Concavity in a coupling for the quantum Fredrickson–Andersen model on an open chain of four sites

The bonds ⟨ij⟩ are 1–2, 2–3, 3–4. Each site is 0 or 1 (excited, at energy δ), and at least one is excited. A site flips with amplitude −g times its number of excited neighbours. Bound the lowest eigenvalue E(δ) over the whole range given, and at its midpoint the ground-state mean O of dH/dδ, which is the number of excited sites.
  (a) g = 1 on sites 1, 4 and 2 elsewhere; −1 ≤ δ ≤ 5
  (b) g = 3; −1 ≤ δ ≤ 5
  (c) g = 1; −2 ≤ δ ≤ 4

Bounds are rounded outwards (lower ones down, upper ones up). Percentages come from the rounded numbers as printed.

(a) No off-diagonal element is positive, so by Perron–Frobenius some ground state is nonnegative and has every symmetry. Up to the site permutation (1 4)(2 3), the amplitudes (with their weights) are ψ₁ on 1000 (2), ψ₂ on 0100 (2), ψ₃ on 1100 (2), ψ₄ on 1010 (2), ψ₅ on 1001 (1), ψ₆ on 0110 (1), ψ₇ on 1110 (2), ψ₈ on 1101 (2), ψ₉ on 1111 (1). The weight w counts the configurations that share an amplitude. H is symmetric for the squared norm Σ wψ², and ⟨H⟩ = Σ wψ(Hψ)/Σ wψ². On the amplitudes, H acts as
  (Hψ)₁ = δψ₁ − 2ψ₃
  (Hψ)₂ = δψ₂ − ψ₃ − 2ψ₆
  (Hψ)₃ = −2ψ₁ − ψ₂ + 2δψ₃ − 2ψ₇
  (Hψ)₄ = 2δψ₄ − 4ψ₇ − ψ₈
  (Hψ)₅ = 2δψ₅ − 4ψ₈
  (Hψ)₆ = −4ψ₂ + 2δψ₆ − 2ψ₇
  (Hψ)₇ = −2ψ₃ − 4ψ₄ − ψ₆ + 3δψ₇ − ψ₉
  (Hψ)₈ = −ψ₄ − 2ψ₅ + 3δψ₈ − 4ψ₉
  (Hψ)₉ = −2ψ₇ − 8ψ₈ + 4δψ₉

For any positive ψ, the lowest level is a weighted average of the entry-by-entry ratios Hψ/ψ, as the overlap of ψ with that nonnegative ground state shows. So the least ratio is a lower bound (Barta). Barta's bound at the two ends:
  at δ = −1, ψ = (2, 2, 6, 15, 20, 6, 19, 40, 58) gives Hψ = (−14, −20, −56, −146, −200, −58, −193, −407, −590) and E ≥ −407/40 ≥ −10.18
  at δ = 5, ψ = (24, 60, 19, 6, 2, 39, 9, 2, 3) gives Hψ = (82, 203, 64, 22, 12, 132, 31, 8, 26) and E ≥ 64/19 ≥ 3.36
A minimum of linear functions is concave, so in between E lies above the chord through these bounds: E ≥ −7.924 + 2.256δ, with its left end kept and its slope rounded down.

The trial state (5, 10, 8, 10, 7, 12, 11, 9, 10) gives
  E ≤ [−160 − 640 − 672 − 1060 − 252 − 744 − 1716 − 1152 − 940 + (50 + 200 + 256 + 400 + 98 + 288 + 726 + 486 + 400)δ]/(50 + 200 + 128 + 200 + 49 + 144 + 242 + 162 + 100) = (−7336 + 2904δ)/1275,
so −3.412 ≤ E(2) ≤ −1.19. The midpoint's ground state is a trial state at both ends, so E(midpoint ± s) ≤ E(midpoint) ± sO. Thus (3.36 + 1.19)/3 ≤ O ≤ (−1.19 + 10.18)/3, or 1.516 ≤ O ≤ 2.997. Numerically (uncertified) E(2) ≈ −1.199 and O ≈ 2.284, so the range is 65% of |O|.

(b) Now
  (Hψ)₁ = δψ₁ − 3ψ₃
  (Hψ)₂ = δψ₂ − 3ψ₃ − 3ψ₆
  (Hψ)₃ = −3ψ₁ − 3ψ₂ + 2δψ₃ − 3ψ₇
  (Hψ)₄ = 2δψ₄ − 6ψ₇ − 3ψ₈
  (Hψ)₅ = 2δψ₅ − 6ψ₈
  (Hψ)₆ = −6ψ₂ + 2δψ₆ − 6ψ₇
  (Hψ)₇ = −3ψ₃ − 6ψ₄ − 3ψ₆ + 3δψ₇ − 3ψ₉
  (Hψ)₈ = −3ψ₄ − 3ψ₅ + 3δψ₈ − 6ψ₉
  (Hψ)₉ = −6ψ₇ − 12ψ₈ + 4δψ₉

Barta's bound at the two ends:
  at δ = −1, ψ = (3, 6, 10, 24, 18, 18, 33, 39, 59) gives Hψ = (−33, −90, −146, −363, −270, −270, −504, −597, −902) and E ≥ −199/13 ≥ −15.31
  at δ = 5, ψ = (23, 60, 36, 26, 10, 58, 34, 16, 21) gives Hψ = (7, 18, 9, 8, 4, 16, 9, 6, 24) and E ≥ 1/4 = 0.25
The chord gives E ≥ −12.717 + 2.593δ, with its left end kept and its slope rounded down.

The trial state (2, 6, 6, 10, 6, 10, 12, 11, 14) gives
  E ≤ [−72 − 576 − 720 − 2100 − 396 − 1080 − 3600 − 2904 − 2856 + (8 + 72 + 144 + 400 + 72 + 200 + 864 + 726 + 784)δ]/(8 + 72 + 72 + 200 + 36 + 100 + 288 + 242 + 196) = (−14304 + 3270δ)/1214,
so −7.531 ≤ E(2) ≤ −6.39. The ends then give (0.25 + 6.39)/3 ≤ O ≤ (−6.39 + 15.31)/3, or 2.213 ≤ O ≤ 2.974. Numerically E(2) ≈ −6.402 and O ≈ 2.696, so the range is 28% of |O|.

(c) Now
  (Hψ)₁ = δψ₁ − ψ₃
  (Hψ)₂ = δψ₂ − ψ₃ − ψ₆
  (Hψ)₃ = −ψ₁ − ψ₂ + 2δψ₃ − ψ₇
  (Hψ)₄ = 2δψ₄ − 2ψ₇ − ψ₈
  (Hψ)₅ = 2δψ₅ − 2ψ₈
  (Hψ)₆ = −2ψ₂ + 2δψ₆ − 2ψ₇
  (Hψ)₇ = −ψ₃ − 2ψ₄ − ψ₆ + 3δψ₇ − ψ₉
  (Hψ)₈ = −ψ₄ − ψ₅ + 3δψ₈ − 2ψ₉
  (Hψ)₉ = −2ψ₇ − 4ψ₈ + 4δψ₉

Barta's bound at the two ends:
  at δ = −2, ψ = (1, 1, 3, 8, 7, 5, 15, 23, 46) gives Hψ = (−5, −10, −29, −85, −74, −52, −160, −245, −490) and E ≥ −32/3 ≥ −10.67
  at δ = 4, ψ = (23, 56, 18, 3, 1, 26, 6, 1, 2) gives Hψ = (74, 180, 59, 11, 6, 84, 20, 4, 16) and E ≥ 45/14 ≥ 3.21
The chord gives E ≥ −6.044 + 2.313δ, with its left end kept and its slope rounded down.

The trial state (3, 8, 7, 9, 5, 12, 11, 8, 10) gives
  E ≤ [−42 − 304 − 308 − 540 − 80 − 456 − 1034 − 544 − 540 + (18 + 128 + 196 + 324 + 50 + 288 + 726 + 384 + 400)δ]/(18 + 128 + 98 + 162 + 25 + 144 + 242 + 128 + 100) = (−3848 + 2514δ)/1045,
so −3.731 ≤ E(1) ≤ −1.27. The ends then give (3.21 + 1.27)/3 ≤ O ≤ (−1.27 + 10.67)/3, or 1.493 ≤ O ≤ 3.134. Numerically E(1) ≈ −1.278 and O ≈ 2.422, so the range is 68% of |O|.